Choosing N-representability conditions beyond P, Q and G: 7 electrons in 8 orbitals of HOCH₂···H···AlH₂ with H1 1.10 Å from C and 2.84 Å from Al

The reacting complex HOCH₂···H···AlH₂, with H1 1.10 Å from C and 2.84 Å from Al, in a straight line. Bond lengths in Å: Al–H8, Al–H9 1.55. We keep 7 electrons in 8 delocalized ROHF/cc-pVDZ orbitals of the doublet, named by their main parts, and freeze the other 26. Filled in the mean field: 1 = σ(H1–C), 2 = σ(Al–H8) + σ(Al–H9), 3 = σ(Al–H8) − σ(Al–H9). Half filled: 4 = sp(Al). Empty: 5 = p(Al), 6 = σ*(Al–H9) + σ*(Al–H8), 7 = σ*(Al–H9) − σ*(Al–H8), 8 = σ*(H1–C).

H = Σ h_pq E_pq + ½ Σ (pq|rs)(E_pq E_rs − δ_qr E_ps), where E_pq = a_p†a_q + b_p†b_q, and a and b annihilate up and down electrons. Our bounds are for this finite model, defined by these rounded integrals, with h_pq = h_qp, (pq|rs) = (qp|rs) = (rs|pq) and all others zero. Repulsion integrals under 12 were replaced by their mean field. All energies are in millihartree.
h11 = −2138, h22 = −2085, h33 = −1962, h44 = −1765, h55 = −1618, h66 = −1514, h77 = −1415, h88 = −1244, h12 = −6, h14 = 28, h16 = −14, h18 = −98, h24 = −33, h26 = −14, h37 = −39, h46 = −37, h48 = 8, h68 = −14
(11|11) = 693, (11|22) = 140, (11|33) = 135, (11|44) = 225, (11|55) = 157, (11|66) = 142, (11|77) = 163, (11|88) = 622, (22|22) = 385, (22|33) = 383, (22|44) = 272, (22|55) = 289, (22|66) = 372, (22|77) = 327, (22|88) = 147, (33|33) = 395, (33|44) = 260, (33|55) = 271, (33|66) = 367, (33|77) = 332, (33|88) = 142, (44|44) = 369, (44|55) = 287, (44|66) = 257, (44|77) = 296, (44|88) = 229, (55|55) = 312, (55|66) = 283, (55|77) = 273, (55|88) = 163, (66|66) = 382, (66|77) = 314, (66|88) = 149, (77|77) = 327, (77|88) = 168, (88|88) = 609
(18|18) = 149, (23|23) = 155, (24|24) = 30, (25|25) = 33, (26|26) = 62, (27|27) = 40, (34|34) = 18, (36|36) = 68, (37|37) = 57, (45|45) = 33, (46|46) = 14, (47|47) = 45, (56|56) = 30, (57|57) = 13, (67|67) = 62, (68|68) = 12
(11|12) = −33, (11|14) = −48, (11|16) = 14, (11|18) = 13, (11|24) = 26, (11|37) = −16, (11|46) = −22, (11|48) = 45, (11|68) = −58, (22|12) = 13, (22|18) = 14, (22|24) = −28, (22|37) = 39, (22|46) = 25, (22|48) = −21, (22|68) = 29, (33|12) = 13, (33|18) = 13, (33|24) = −34, (33|26) = −35, (33|37) = 54, (33|46) = 33, (33|48) = −18, (33|68) = 27, (44|14) = 20, (44|18) = 31, (44|24) = 40, (44|37) = −24, (44|48) = −21, (55|14) = 13, (55|18) = 18, (55|24) = 16, (55|26) = 32, (55|37) = −17, (55|48) = −21, (55|68) = 14, (66|12) = 12, (66|18) = 13, (66|24) = −34, (66|37) = 50, (66|46) = 24, (66|48) = −18, (66|68) = 31, (77|14) = 13, (77|18) = 19, (77|26) = −23, (77|37) = 18, (77|46) = 22, (77|48) = −20, (77|68) = 16, (88|12) = −28, (88|14) = −38, (88|18) = 15, (88|24) = 25, (88|37) = −15, (88|46) = −21, (88|48) = 43, (88|68) = −56
(14|18) = 18, (16|18) = −18, (18|48) = −14, (23|27) = 37, (23|34) = −37, (23|36) = −83, (23|47) = −60, (23|67) = −88, (24|26) = 13, (24|37) = −33, (25|45) = 21, (25|56) = 28, (26|37) = −39, (26|46) = −18, (27|34) = −24, (27|36) = −40, (27|67) = −35, (34|36) = 27, (34|67) = 26, (36|47) = 31, (36|67) = 59, (37|46) = 17, (45|56) = 14, (47|67) = 31

How cheaply can we bound the energy E of the lowest doublet to within 0.7? The variational 2-RDM (two-electron reduced density matrix) lower bound, or bootstrap, is a semidefinite program. Its unknowns are the one- and two-body moments (expectation values), and it minimizes ⟨H⟩ under conditions that the true state meets. The moments that it finds, the minimizer, need not be those of any state. They can be taken real, and averaged over spin rotations and the changes of orbitals' signs that leave H unchanged. For an open shell, averaging over rotations makes the program smaller but the bound weaker. We start with the sum rules ⟨N⟩ = 7, ⟨E_pq N⟩ = 7⟨E_pq⟩ and ⟨S²⟩ = ¾, and with ⟨O†O⟩ ≥ 0 for every O that removes two electrons (the P condition), adds two (Q) or moves one (G). At each step we try further conditions, going on to larger ones, up to a limit, if none gains much. We shortlist them by their results, and from that list keep the cheapest that meets the target, or else the cheapest that gains at least two thirds as much as the best.

For orbital 1, say, n1 = E11, m1 = 2 − n1, q1 = n1 − 1, S1 is its spin, and z1, s1 and d1 project on zero, single and double occupation. A configuration lists the number of electrons in each orbital. The upper bound comes from a trial state, here the lowest doublet eigenvector, at −8913.24. Its main configurations, with their weights rounded down, are 22210000 96.4%, 02210002 0.69%, 21110110 0.57%, 22010200 0.41%, 22010020 0.25%, 21202000 0.25%. Numbers are computed in floating point unless they are called proved. Proved bounds are rounded outwards. Unproved energies and gains can be off by 1 in their last digit, as we round them so that they add up. Working uses the printed numbers, an expectation value given without working uses the unrounded moments, and a 0 may be a small number rounded.

Step 1. P, Q and G give −8923.79, which leaves a gap of 10.55. We show a few of the moments, rounded, in units of 10⁻⁴. We mostly pick ones that differ a lot from the trial state's, or that a test below depends on.
moment | meaning | trial state | minimizer
n5 | electrons in p(Al) | 95 | 371
q4 | excess electrons in sp(Al) | −8 | −220
z1 | σ(H1–C) empty | 77 | 85
S1·S4 | spin correlation of σ(H1–C) and sp(Al) | 0 | −46
S4·S5 | spin correlation of sp(Al) and p(Al) | 0 | 33
S5·S7 | spin correlation of p(Al) and orbital 7 | 0 | 21
E42E73 | electrons from orbital 2 to sp(Al) and from orbital 3 to orbital 7 | 458 | 1090
Against the trial state, the minimizer changes the terms of H that move no electrons by +13.9. Among the others, it saves most on moving two electrons from orbitals 2 and 3 to sp(Al) and orbital 7 (−5.0), then a pair from orbital 2 to orbital 6 (−3.7), then two electrons from orbital 3 and sp(Al) to orbitals 6 and 7 (−3.1).

Erdahl's T1 condition is ⟨O†O + OO†⟩ ≥ 0 for any sum O of products of three annihilators. The three-body terms cancel. T2 is like T1, but for products of a creator followed by two annihilators. The negative eigenvalues of the whole T1 matrix, over spin orbitals, add up to −3749 in those units, with most weight on products of the orbitals 256 (7%), 236 (5%), 367 (5%) and 346 (5%). Those of T2 add up to −17522, led by 2†36 (3%), 3†26 (3%), 2†35 (2%) and 3†37 (2%).

To find the numbered tests, we scan thousands of simple inequalities at the minimizer, and pick a few that it breaks, favouring short ones with a large estimated gain.

(1) While p(Al) holds one electron, the other orbitals have spin 0 or 1, to make ½ in all. Then S5·S = ½(S² + S5² − (S − S5)²) is ¾ or −¼. So S5·S ≤ ¾ s5.
⟨S5·S⟩ = ⟨¾ s5 + S1·S5 + S2·S5 + S3·S5 + S4·S5 + S5·S6 + S5·S7 + S5·S8⟩ = ¾(65) + 3 + 5 + 13 + 33 + 6 + 21 + 8 ≈ 138
⟨¾ s5 − S5·S⟩ = ¾(65) − 138 ≈ −89, which is impossible. The trial state gives 0.

(2) The spin of sp(Al) can couple to σ(H1–C) only while that holds one electron, and S1·S4 is −¾ in a singlet and ¼ in a triplet. So S1·S4 ≥ −¾ s1.
⟨¾ s1 + S1·S4⟩ = ¾(2) + (−46) = −44.5, which is impossible. The trial state gives 0.9.

Braces limit O to some orbitals. Three sets in braces give the orbitals for each of O's three factors. Doublet or quartet limits O to that spin. We can ask that a few orbitals have a positive reduced density matrix, with only the electron numbers and spins that the other orbitals can complete. Its higher moments are new unknowns, shared with any other condition on those orbitals.
A condition's cost is its number of Lagrange multipliers: one for an equation or inequality, and r(r + 1)/2 for each spin block with r rows, which makes 6304 for P, Q and G. Its least eigenvalue is that of its matrix at the current minimizer, in the moments' units, with a row for each distinct product of operators. Its gain is the rise in the bound when we add it and solve again. A density matrix has a row for each allowed state. Higher moments are chosen to make the least eigenvalue as large as possible, even where kept conditions share them.
To search for good orbitals for a type of condition, we estimate the gains of many choices, solve with up to three of the most promising, and list the best. Other candidates may just take the orbitals of a numbered test. In all we solve with 12 conditions, and list 8.
condition | cost | least eigenvalue | gain
(1) alone | 1 | – | 0.25
density matrix of {1,4} | 15 | −7.6 | 0.10
(2) for every choice of orbitals | 56 | – | 0.08
density matrices of {2,3,5}, {2,4,6} and {4,6,7} | 315 | −8.1 | 1.58
doublet T1 on {2,4,6}{2,4,6}{3,5,7} | 378 | −105 | 2.18
T2 on {2,3,5} | 423 | −68 | 0.41
T2 on {2,4,6}†{3,7}{2,4,6} | 837 | −135 | 3.15
T1 on {3,7}{2,4,5,6,7}{2,4,5,6,7} | 1171 | −109 | 4.10
We keep T2 on {2,4,6}†{3,7}{2,4,6}, and the gap falls to 7.40.

Step 2.
moment | meaning | trial state | minimizer
n5 | electrons in p(Al) | 95 | 359
z1 | σ(H1–C) empty | 77 | 85
m3n5 | holes in orbital 3 times electrons in p(Al) | 13 | 443
S1·S4 | spin correlation of σ(H1–C) and sp(Al) | 0 | −67
E42E73 | electrons from orbital 2 to sp(Al) and from orbital 3 to orbital 7 | 458 | 825

The negative eigenvalues of T1 add up to −2389, led by 148 (7%), 246 (6%), 158 (4%) and 236 (4%). Those of T2 add up to −10191, led by 1†14 (2%), 2†35 (2%), 6†37 (2%) and 4†18 (2%).

(3) The spin of σ(H1–C) can't pair fully with orbital 2 and sp(Al) at once. They have spin j ≤ 1, and its product with a spin ½ is at least −(j + 1)/2. So S1·(S2 + S4) ≥ −s1.
⟨s1 + S1·S2 + S1·S4⟩ = 2 + 0 + (−67) = −65, which is impossible. The trial state gives 1.2.

(4) An odd number of electrons in sp(Al) leaves a net spin. With Y = q4 and T = 2 S1 + S4 + 2 S8, Y + 2Tz is odd, so its square is at least 1, and averaging over rotations gives 3Y² + 4T² ≥ 3.
⟨Y²⟩ = ⟨1 − s4⟩ = 10000 − 9739 = 261
⟨T²⟩ = ⟨3 s1 + ¾ s4 + 3 s8 + 4 S1·S4 + 8 S1·S8 + 4 S4·S8⟩ = 3(2) + ¾(9739) + 3(7) + 4(−67) + 8(0) + 4(−7) ≈ 7035
⟨3Y² + 4T² − 3⟩ = 3(261) + 4(7035) − 30000 = −1077, which is impossible. The trial state gives 81.

(5) W = S1·S4 − S1·S6 vanishes unless σ(H1–C) has an unpaired electron. If only orbital 4 has one too, W ≥ −¾, and if only 6 has, W ≥ −¼. If both have, W is 0 in the quartet and ±½√3 in the doublets. So, rounding down, W ≥ −⅞ s1.
⟨⅞ s1 + S1·S4 − S1·S6⟩ = ⅞(2) + (−67) − 4 ≈ −69, which is impossible. The trial state gives 1.1.

We solve with 15 conditions, and list 11.
condition | cost | least eigenvalue | gain
(5) alone | 1 | – | 0.10
density matrix of {1,4,8} | 105 | −2.9 | 0.26
density matrix of {1,2,4} | 105 | −5.2 | 0.29
(4) for every choice of orbitals | 168 | – | 0.08
density matrices of {1,3,4}, {1,4,5} and {1,4,8} | 315 | −3.5 | 0.43
(5) for every choice of orbitals | 336 | – | 0.13
doublet T1 on {5}{2,3,4}{1,2,4,6,7} | 351 | −57 | 0.74
T1 on {3,7}{5,6}{2,4,5,6} | 355 | −48 | 0.63
T2 on {1,4,8} | 423 | −46 | 0.22
T1 on {2,3,4,6,7} | 875 | −56 | 0.80
T1 on {3,7}{2,4,5,6,7}{2,4,5,6,7} | 1171 | −48 | 1.56
We keep T1 on {3,7}{2,4,5,6,7}{2,4,5,6,7}, and the gap falls to 5.84.

Step 3.
moment | meaning | trial state | minimizer
d5 | p(Al) doubly occupied | 48 | 124
n5 | electrons in p(Al) | 95 | 280
m3n5 | holes in orbital 3 times electrons in p(Al) | 13 | 319
S4·S5 | spin correlation of sp(Al) and p(Al) | 0 | 33
E63E74 | electrons from orbital 3 to orbital 6 and from sp(Al) to orbital 7 | −502 | −847

The negative eigenvalues of T1 add up to −1827, led by 138 (8%), 148 (7%), 128 (6%) and 256 (5%). Those of T2 add up to −8083, led by 1†14 (2%), 4†18 (2%), 3†26 (2%) and 6†37 (2%).

(6) The spin of sp(Al) can couple to p(Al) only while that holds one electron. So S4·S5 ≤ ¼ s5.
⟨¼ s5 − S4·S5⟩ = ¼(32) − 33 = −25, which is impossible. The trial state gives 0.

(7) W = S5·S7 − 3 S4·S5 vanishes unless p(Al) has an unpaired electron. If only orbital 7 has one too, W ≥ −¾, and if only 4 has, W ≥ −¾. If both have, W is −½ in the quartet and ½ ± ½√13 in the doublets. So, rounding down, W ≥ −(11/8) s5.
⟨(11/8) s5 + S5·S7 − 3 S4·S5⟩ = (11/8)(32) + (−10) − 3(33) = −65, which is impossible. The trial state gives 0.

T2′ extends T2 by letting each of its two squares add its own single annihilators, on any of the same orbitals, to O.
We solve with 22 conditions, and list 12. From a long list like this one we also drop some at random, but never the best of all.
condition | cost | least eigenvalue | gain
density matrix of {4,5} | 15 | −13 | 0.11
T2 on {1,4} | 39 | −37 | 0.10
(6) for every choice of orbitals | 56 | – | 0.18
density matrix of {4,5,7} | 105 | −3.2 | 0.11
T1 on {8}{1,2,3}{1,3,4,7} | 255 | −33 | 0.23
(7) for every choice of orbitals | 336 | – | 0.18
T1 on {2,3,4,6,7} | 875 | −26 | 0.49
T1 on {1,2,3,4,8} | 875 | −33 | 0.25
doublet T1 on {5,8}{2,3,7}{1,3,4,6} | 1081 | −33 | 0.43
density matrices of {1,2,3,4} and {2,3,4,5} | 1888 | −1.9 | 1.62
T1 on {2,3,4,5,6,7} | 2695 | −40 | 1.09
T2′ on {3,6,7}†{2,3,4}{2,3,4,6,7} | 3079 | −41 | 0.71
We keep the density matrices of {1,2,3,4} and {2,3,4,5}, and the gap falls to 4.22.

Step 4.
moment | meaning | trial state | minimizer
n5 | electrons in p(Al) | 95 | 229
q4 | excess electrons in sp(Al) | −8 | −92
m1n8 | holes in σ(H1–C) times electrons in σ*(H1–C) | 299 | 320
m3n8 | holes in orbital 3 times electrons in σ*(H1–C) | 4 | 139
E63E74 | electrons from orbital 3 to orbital 6 and from sp(Al) to orbital 7 | −502 | −840
Against the trial state, the minimizer changes the terms of H that move no electrons by +8.3. Among the others, it saves most on moving two electrons from orbital 3 and sp(Al) to orbitals 6 and 7 (−2.1), then two electrons from orbitals 2 and 3 to sp(Al) and orbital 7 (−1.2), then two electrons from orbital 3 to sp(Al) and orbital 6 (−0.9).

The negative eigenvalues of T1 add up to −813, led by 138 (10%), 148 (9%), 236 (7%) and 158 (6%). Those of T2 add up to −4888, led by 6†37 (3%), 7†37 (3%), 6†36 (2%) and 6†18 (2%).

(8) An odd number of electrons in σ(H1–C), orbital 3 and σ*(H1–C) leaves a net spin. With Y = m1 + m3 − n8 − 1 and T = S1 + S3 − S8, Y + 2Tz is odd, so 3Y² + 4T² ≥ 3.
⟨Y²⟩ = ⟨1 − m1 − m3 + 3 n8 + 2 z1 + 2 z3 + 2 d8 + 2 m1m3 − 2 m1n8 − 2 m3n8⟩ = 10000 − 169 − 368 + 3(162) + 2(83) + 2(132) + 2(78) + 2(115) − 2(320) − 2(139) = 9847
⟨T²⟩ = ⟨¾ s1 + ¾ s3 + ¾ s8 + 2 S1·S3 − 2 S1·S8 − 2 S3·S8⟩ = ¾(4) + ¾(104) + ¾(6) + 2(0) − 2(0) − 2(5) = 75.5
⟨3Y² + 4T² − 3⟩ = 3(9847) + 4(75.5) − 30000 = −157, which is impossible. The trial state gives 18.3.

We solve with 17 conditions, and list 12.
condition | cost | least eigenvalue | gain
(8) alone | 1 | – | 0.02
(8) for every choice of orbitals | 168 | – | 0.03
T2 on {3,6,7}†{6,7}{2,3,4} | 837 | −13 | 0.22
T1 on {2,3,4,6,7} | 875 | −22 | 0.49
density matrix of {3,4,6,7} | 944 | −0.92 | 0.79
doublet T1 on {2,3,5,6}{4,5,6,7}{2,3,4,5,7} | 2211 | −26 | 0.53
T1 on {2,3,4,5,6,7} | 2695 | −27 | 0.62
T2 on {1,2,3,6,7}†{6,7}{1,2,3,4,6,7} | 6085 | −23 | 0.56
T1 on {2,3,4,5,6,7,8} | 6958 | −33 | 0.83
quartet T2 on {1,3,4,6,7,8}†{1,3,4,6,7,8}{2,3,4,6,7,8} | 8001 | −31 | 1.04
all of T1 | 15792 | −35 | 1.36
T2 on {1,2,3,4,6,7,8}†{2,3,4,6,7}{2,3,4,6,7} | 17885 | −67 | 2.10
We keep T2 on {1,2,3,4,6,7,8}†{2,3,4,6,7}{2,3,4,6,7}, and the gap falls to 2.12.

Step 5.
moment | meaning | trial state | minimizer
d8 | σ*(H1–C) doubly occupied | 73 | 77
n5 | electrons in p(Al) | 95 | 173
m1m3 | holes in σ(H1–C) times holes in orbital 3 | 4 | 110
S4·S8 | spin correlation of sp(Al) and σ*(H1–C) | 0 | −22
E42E73 | electrons from orbital 2 to sp(Al) and from orbital 3 to orbital 7 | 458 | 590

The negative eigenvalues of T1 add up to −312, led by 148 (22%), 158 (10%), 178 (9%) and 168 (5%). Those of T2 add up to −1300, led by 8†48 (7%), 2†18 (6%), 4†18 (5%) and 8†18 (3%).

(9) W = S4·S8 − S3·S8 vanishes unless σ*(H1–C) has an unpaired electron. If only orbital 4 has one too, W ≥ −¾, and if only 3 has, W ≥ −¼. If both have, W is 0 in the quartet and ±½√3 in the doublets. So, rounding down, W ≥ −⅞ s8.
⟨⅞ s8 + S4·S8 − S3·S8⟩ = ⅞(5) + (−22) − 3 ≈ −20.6, which is impossible. The trial state gives 4.8.

(10) The spin of σ*(H1–C) can't pair fully with sp(Al) and orbital 7 at once. They have spin j ≤ 1. So S8·(S4 + S7) ≥ −s8.
⟨s8 + S4·S8 + S7·S8⟩ = 5 + (−22) + (−1) = −18, which is impossible. The trial state gives 5.5. Mixing in 18/23.5 ≈ 77% of the trial state would repair it, so alone it can close at most that much of the gap.

condition | cost | least eigenvalue | gain
(10) alone | 1 | – | 0.01
density matrix of {4,7,8} | 105 | −0.81 | 0.02
(9) for every choice of orbitals | 336 | – | 0.01
density matrices of {1,4,8}, {2,4,8}, {4,6,8} and {4,7,8} | 420 | −1.2 | 0.12
all of T1 | 15792 | −16 | 0.52
T2 on {1,2,3,4,6,7,8}†{1,3,4,8}{1,6,7,8} | 23492 | −22 | 0.31
We keep all of T1, and the gap falls to 1.60.

Step 6.
moment | meaning | trial state | minimizer
n5 | electrons in p(Al) | 95 | 164
q4 | excess electrons in sp(Al) | −8 | −54
m1m3 | holes in σ(H1–C) times holes in orbital 3 | 4 | 91
E42E73 | electrons from orbital 2 to sp(Al) and from orbital 3 to orbital 7 | 458 | 566
E63E74 | electrons from orbital 3 to orbital 6 and from sp(Al) to orbital 7 | −502 | −616

The negative eigenvalues of T2 add up to −311, led by 8†18 (9%), 2†18 (8%), 4†18 (4%) and 8†88 (4%).

condition | cost | least eigenvalue | gain
density matrices of {1,2,8}, {1,4,8}, {1,6,8} and {2,6,8} | 420 | −0.60 | 0.05
T2 on {1,2,3,4,6,7,8}†{1,3,4,8}{1,6,7,8} | 23492 | −18 | 0.11
T2 on {1,2,3,4,6,8} | 27531 | −15 | 0.13
We keep T2 on {1,2,3,4,6,7,8}†{1,3,4,8}{1,6,7,8}, and the gap falls to 1.49.

Step 7.
moment | meaning | trial state | minimizer
n5 | electrons in p(Al) | 95 | 162
q4 | excess electrons in sp(Al) | −8 | −53
s4 | sp(Al) singly occupied | 9896 | 9846
E42E73 | electrons from orbital 2 to sp(Al) and from orbital 3 to orbital 7 | 458 | 562
E63E74 | electrons from orbital 3 to orbital 6 and from sp(Al) to orbital 7 | −502 | −619
Against the trial state, the minimizer changes the terms of H that move no electrons by +3.54. Among the others, it saves most on moving two electrons from orbitals 2 and 3 to sp(Al) and orbital 7 (−0.52), then two electrons from orbital 3 and sp(Al) to orbitals 6 and 7 (−0.48), then two electrons from orbital 3 to sp(Al) and orbital 6 (−0.38).

The negative eigenvalues of T2 add up to −126, led by 5†55 (6%), 2†18 (6%), 5†25 (3%) and 5†56 (3%).

We solve with 3 conditions, and list 2.
condition | cost | least eigenvalue | gain
density matrix of {2,4,5,6} | 944 | −0.23 | 0.25
T2 on {2,3,4,5,6,7} | 27531 | −5.7 | 0.16
We keep the density matrix of {2,4,5,6}, and the gap falls to 1.24.

Step 8.
moment | meaning | trial state | minimizer
n5 | electrons in p(Al) | 95 | 147
q4 | excess electrons in sp(Al) | −8 | −44
S3·S5 | spin correlation of orbital 3 and p(Al) | 0 | 4
S5·S7 | spin correlation of p(Al) and orbital 7 | 0 | 6
E42E73 | electrons from orbital 2 to sp(Al) and from orbital 3 to orbital 7 | 458 | 560

The negative eigenvalues of T2 add up to −116, led by 1†15 (7%), 4†18 (6%), 2†18 (5%) and 1†14 (4%).

(11) Let T = S1 + S5, the spin of σ(H1–C) and p(Al), and R = S − T. They must couple to spin ½, so T·S = ½(S² + T² − R²) is 0 if T² = 0, and otherwise has these ranges: T² = ¾, −¼ to ¾; T² = 2, −½ to 1. So T² − T·S ≥ 0.
⟨T·R⟩ = ⟨S1·S2 + S1·S3 + S1·S4 + S1·S6 + S1·S7 + S1·S8 + S2·S5 + S3·S5 + S4·S5 + S5·S6 + S5·S7 + S5·S8⟩ = −1 + 0 + 0 + 0 + 0 + 0 + 0 + 4 + 2 + 2 + 6 + 0 = 13
With T·S = T² + T·R, ⟨T² − T·S⟩ = ⟨−T·R⟩ = −13, which is impossible. The trial state gives 0.1.

condition | cost | least eigenvalue | gain
(11) alone | 1 | – | 0.05
(11) for every choice of orbitals | 28 | – | 0.05
T2 on {2,3,4,5,6,7} | 27531 | −4.2 | 0.12
We keep T2 on {2,3,4,5,6,7}, and the gap falls to 1.12.

We stop here, at our limit of eight steps.

These eight additions cost 89540, and fall short of the target. Leaving out each addition in turn would lose 0.00, 0.00, 0.19, 0.02, 0.30, 0.13, 0.21 and 0.12. For comparison, P, Q and G would leave 4.15 with all of T1 at a cost of 15792, or 0.30 with all of T2′ at a cost of 164856.

For the member of the multiplet with Sz = S, which S₊ annihilates, instead of the average over rotations, P, Q and G alone would cost 18200 and leave an energy gap of 5.20.

For the conditions that we kept, the Lagrange multipliers write H as a constant plus terms with nonnegative expectation values (a sum-of-squares certificate, too long to print). Rounding them and the trial state, checking in exact arithmetic and rounding the result outwards proves −8914.37 ≤ E ≤ −8913.23.
Evaluating the certificate in the trial state shows where the remaining gap is, rounded so as to add up: 0.04 in P, 0.03 in Q, 0.09 in G, 0.09 in the density matrices of {1,2,3,4} and {2,3,4,5}, 0.20 in T2 on {1,2,3,4,6,7,8}†{2,3,4,6,7}{2,3,4,6,7}, 0.16 in all of T1, 0.09 in T2 on {1,2,3,4,6,7,8}†{1,3,4,8}{1,6,7,8}, 0.04 in the density matrix of {2,4,5,6} and 0.38 in T2 on {2,3,4,5,6,7}. The other conditions have under 0.01 each.